A local average in the hard-core lattice gas on the dice lattice with two types of bond

The infinite dice lattice has sites A, B and C in each cell (x,y). With a bare letter meaning cell 0, the bonds of type 1 are the translates of A–B, A–B(−1,0), B–C and B–C(−1,0); those of type 2 are the translates of A–B(0,−1) and B–C(0,−1). Each site holds n = 0 or 1 particles. The Boltzmann weight has a factor (1 − nᵢnⱼ) for each bond of type 1, 2^(nᵢnⱼ) for each bond of type 2 and (1/2)^nᵢ for each site. Bound ⟨nᵢ⟩ on site C, averaged over the lattice's symmetries, in any periodic Gibbs state.

Bounds are rounded outwards (lower ones down, upper ones up), and the gaps between them come from the printed numbers.

Averaging over lattice symmetries keeps a state Gibbs. In a Gibbs state any finite set of free sites has Boltzmann probabilities given its boundary (the Dobrushin–Lanford–Ruelle equations), but the boundary's distribution is unknown. So any quantity's average lies between its least and greatest conditional mean, and terms that average to zero by symmetry may be added to it first. The tables give these conditional means, with one boundary state for each distinct row of means, and in each ⟨X⟩ is the wanted average. Boundary states that break an exclusion, or leave the free sites no allowed state, cannot occur and are left out.

Let site 0 = A be free, with the boundary 1 = B, 2 = B(−1,0), 3 = B(0,−1). Take X = n₀, Y = (n₁ + n₂)/2 and V = n₃. By symmetry ⟨Y⟩ = ⟨V⟩.
boundary | odds 0:1 | X | Y | V | X + (1/3)(Y − V)
000 | 2:1 | 1/3 | 0 | 0 | 1/3
001 | 1:1 | 1/2 | 0 | 1 | 0.167
010 | 1:0 | 0 | 1/2 | 0 | 0.167
011 | 1:0 | 0 | 1/2 | 1 | −0.167
110 | 1:0 | 0 | 1 | 0 | 1/3
111 | 1:0 | 0 | 1 | 1 | 0
X is least at 010, 011 and two other rows, so ⟨X⟩ ≥ 0. X + (1/3)(Y − V) is greatest at 000 and 110, so ⟨X⟩ ≤ 1/3.

Let sites 0 = B(0,−1) and 1 = A be free, with the boundary 2 = A(0,−1), 3 = A(1,−1), 4 = C(0,−1), 5 = C(−1,−1), 6 = C(0,−2), 7 = B, 8 = B(−1,0). Take X = n₁, Y = n₀, V = (n₇ + n₈)/2 and W = n₆. By symmetry ⟨Y⟩ = ⟨V⟩ and ⟨X⟩ = ⟨W⟩.
boundary | odds 00:01:10:11 | X | Y | V | W | X − (5/8)(Y − V) − (2/19)(X − W) | X − (1/3)(Y − V)
0000000 | 2:1:1:1 | 2/5 | 2/5 | 0 | 0 | 0.108 | 0.267
0000001 | 2:0:1:0 | 0 | 1/3 | 1/2 | 0 | 5/48 | 0.056
0000011 | 2:0:1:0 | 0 | 1/3 | 1 | 0 | 0.417 | 0.222
0000100 | 2:1:2:2 | 3/7 | 4/7 | 0 | 1 | 0.132 | 0.238
0000101 | 1:0:1:0 | 0 | 1/2 | 1/2 | 1 | 0.105 | 0
0000111 | 1:0:1:0 | 0 | 1/2 | 1 | 1 | 0.418 | 0.167
0001000 | 2:1:0:0 | 1/3 | 0 | 0 | 0 | 0.298 | 1/3
0001001 | 1:0:0:0 | 0 | 0 | 1/2 | 0 | 0.313 | 0.167
0001011 | 1:0:0:0 | 0 | 0 | 1 | 0 | 0.625 | 1/3
0001100 | 2:1:0:0 | 1/3 | 0 | 0 | 1 | 0.404 | 1/3
0001101 | 1:0:0:0 | 0 | 0 | 1/2 | 1 | 0.418 | 0.167
0001111 | 1:0:0:0 | 0 | 0 | 1 | 1 | 0.730 | 1/3
X − (5/8)(Y − V) − (2/19)(X − W) is least at 0000001, so ⟨X⟩ ≥ 5/48. X − (1/3)(Y − V) is greatest at 0001000, 0001011 and two other rows, so ⟨X⟩ ≤ 1/3.

Using every such identity gives a linear program for the boundary states' probabilities. Each row below adds one set of free sites, which replaces any that it contains. Gaps are relative to |⟨nᵢ⟩|, which is 0.264 at the last row's midpoint.
region added | unknowns | ⟨nᵢ⟩ ≥ | ⟨nᵢ⟩ ≤ | gap | time
each single site | 30 | 0.133 | 0.334 | 76% | 0.02 s
B(0,−1), A | 72 | 0.133 | 0.334 | 76% | 0.02 s
B(−1,0), A | 144 | 0.255 | 0.274 | 7.2% | 0.09 s
B(−1,0), C(−1,0), A | 114 | 0.255 | 0.272 | 6.4% | 0.06 s
C(−1,−1), B(−1,0), A | 138 | 0.256 | 0.270 | 5.3% | 0.1 s
C(0,−1), A, B, A(1,0) | 84 | 0.2621 | 0.2694 | 2.8% | 0.06 s
C(0,−1), C(−1,0), A, B, A(0,1) | 114 | 0.2625 | 0.2690 | 2.5% | 0.09 s
C(−1,0), A, B, C, A(1,0), A(0,1) | 118 | 0.2625 | 0.2690 | 2.5% | 0.1 s
C(0,−1), C(−1,0), A, B, C, A(1,0), A(0,1) | 24 | 0.2625 | 0.2690 | 2.5% | 0.03 s
C(0,−1), B(−1,0), C(−1,0), A, B, C, A(1,0), A(0,1) | 156 | 0.2633 | 0.2656 | 0.87% | 0.3 s

In row 9, the range is [0.0000, 0.4118] from one region and its own symmetries alone, [0.2428, 0.2728] with identities between single sites and [0.2624, 0.2693] with those between pairs. With the weight 2^(nᵢnⱼ) changed to w^(nᵢnⱼ), row 9 gives [0.2649, 0.2667] at w = 5/4, [0.2638, 0.2668] at w = 3/2, [0.2620, 0.2803] at w = 3 and [0.2667, 0.3167] at w = 5.